6 + 4 unequal charges on the sphere S² with the Coulomb repulsion 1/r

10 classical particles lie on the unit sphere in ℝ³: 6 of kind A with charge q = 1 and 4 of kind B with charge q = 10. A pair at chord distance r has the energy qq′ times 1/r. Enclose the lowest total energy E₀.

Bounds are rounded outwards (lower ones down, upper ones up). Unless stated otherwise, gaps come from the printed bounds, and shares of the gap are rounded so that they add up.

With t = x·y = 1 − r²/2, two unit charges have f(t) = 1/(2 − 2t)^(1/2). The zonal polynomials of S² are P₁ = t, P₂ = (3t² − 1)/2, P₃ = (5t³ − 3t)/2, P₄ = (35t⁴ − 30t² + 3)/8, … By the addition theorem, Σ_ij z_i z_j P_k(t_ij) ≥ 0 for any weights z.

First take z = q. Then any h = Σ c_k P_k ≤ f with c₁, c₂, … ≥ 0 gives E₀ ≥ [2116c₀ − 406h(1)]/2, as Σq = 46 and Σq² = 406. That is the Delsarte–Yudin problem for M = 1058/203 ≈ 5.212 equal particles. If their low multipoles vanished, a particle's partners would have Σ t^j = M⟨t^j⟩ − 1, with the uniform average ⟨t^j⟩, that is −1, 0.7373, −1, … The best h of degree m touches f at the nodes t of their Gauss or Radau rule, with weights w, and proves 203 Σ w f. The table uses the unrounded t and w.
m | t (w) | f(t) | lower bound
1 | −0.237 (4.21) | 0.6357 | 543.4
2 | −1 (0.71), −0.082 (3.5) | 0.5000, 0.6798 | 555.2

A single h touches f at the same t for all pairs, whatever their charges. Instead give pairs of the kinds a and b their own h_ab = c_ab + Σ G_k[a, b] P_k ≤ f. If the matrices G_k are positive semidefinite, each multipole term T_k = ½ Σ_ij q_i q_j G_k[a_i, a_j] P_k(t_ij) is nonnegative, and E is a constant plus Σ_pairs qq′(f − h_ab) + Σ T_k. A certificate of degree 4, checked in interval arithmetic, is
h_AA = 0.84664 + 0.6345 P₁ + 0.4757 P₂ + 0.3274 P₃ + 0.1395 P₄
h_AB = 0.79755 + 0.4477 P₁ + 0.1939 P₂ + 0.0409 P₃ − 0.0049 P₄
h_BB = 0.74177 + 0.3159 P₁ + 0.0791 P₂ + 0.0052 P₃ + 0.0002 P₄
The G_k pass an exact positivity test, with determinants 3.3×10⁻⁶, 3.1×10⁻⁵, 3.0×10⁻⁵, 3.9×10⁻⁶. The constant is qq′c_ab for each pair, less ½q² Σ_k G_k[a, a] for each particle:
E₀ ≥ 15 × 0.84664 + 240 × 0.79755 + 600 × 0.74177 − 3 × 1.5771 − 200 × 0.4004 = 564.3623.

Semidefinite programs give the best certificates. The middle columns are the dual optimum's nearest shell with at least 0.05 partners, as t (partners), and are uncertified.
degree | A around A | A around B | B around B | lower bound | seconds
1 | 0.147 (5) | −0.06 (6) | −0.317 (3) | 546.0 | 0.08
2 | 0.519 (5) | 0.218 (4.32) | −0.257 (2.83) | 560.97 | 0.1
4 | 0.751 (2.3) | 0.286 (4.22) | −0.267 (2.8) | 564.41 | 0.2
5 | 0.782 (1.13) | 0.339 (4.19) | −0.287 (2.75) | 565.175 | 0.2
9 | 0.769 (0.78) | 0.367 (4.06) | −0.301 (2.74) | 565.449 | 0.4
16 | 0.768 (0.79) | 0.367 (4.06) | −0.3 (2.74) | 565.450 | 0.6

The best of 800 numerical descents (point group C2v) has its nearest pairs in these ranges (up to four in a row).
pairs | t (partners) | energy of all such pairs
A around A | 0.82 (0.67), 0.67 (0.33), 0.13 (0.67), −0.1 (0.33) | 12.015
A around B | 0.42 to 0.36 (3), 0.24 (1), −0.19 (0.5), −0.85 (0.5) | 184.781
B around B | −0.26 (2), −0.35 (0.5), −0.59 (0.5) | 369.043
So 565.450 ≤ E₀ ≤ 565.839. Relative to the correlation energy (the 289.2 saved over random positions), the gap is 3.7% with a single h of degree 2, and with matrices 6.9% at degree 1, 1.7% at 2, 0.49% at 4, 0.23% at 5, 0.13% at 9 and 0.13% at 16.

From unrounded values, the last gap comes from f − h on AB pairs (27%), T₆ (20%), T₃ (16%), T₈ (7%) and other terms, each no larger (30% in all). In the degree-16 certificate, the top eigenvectors of G₁, G₂, …, times the charges, weight a B 6.65, 3.86, 1.24, −0.74, −1.72, −1.3, 0.51 times as much as an A, against the charge ratio 10.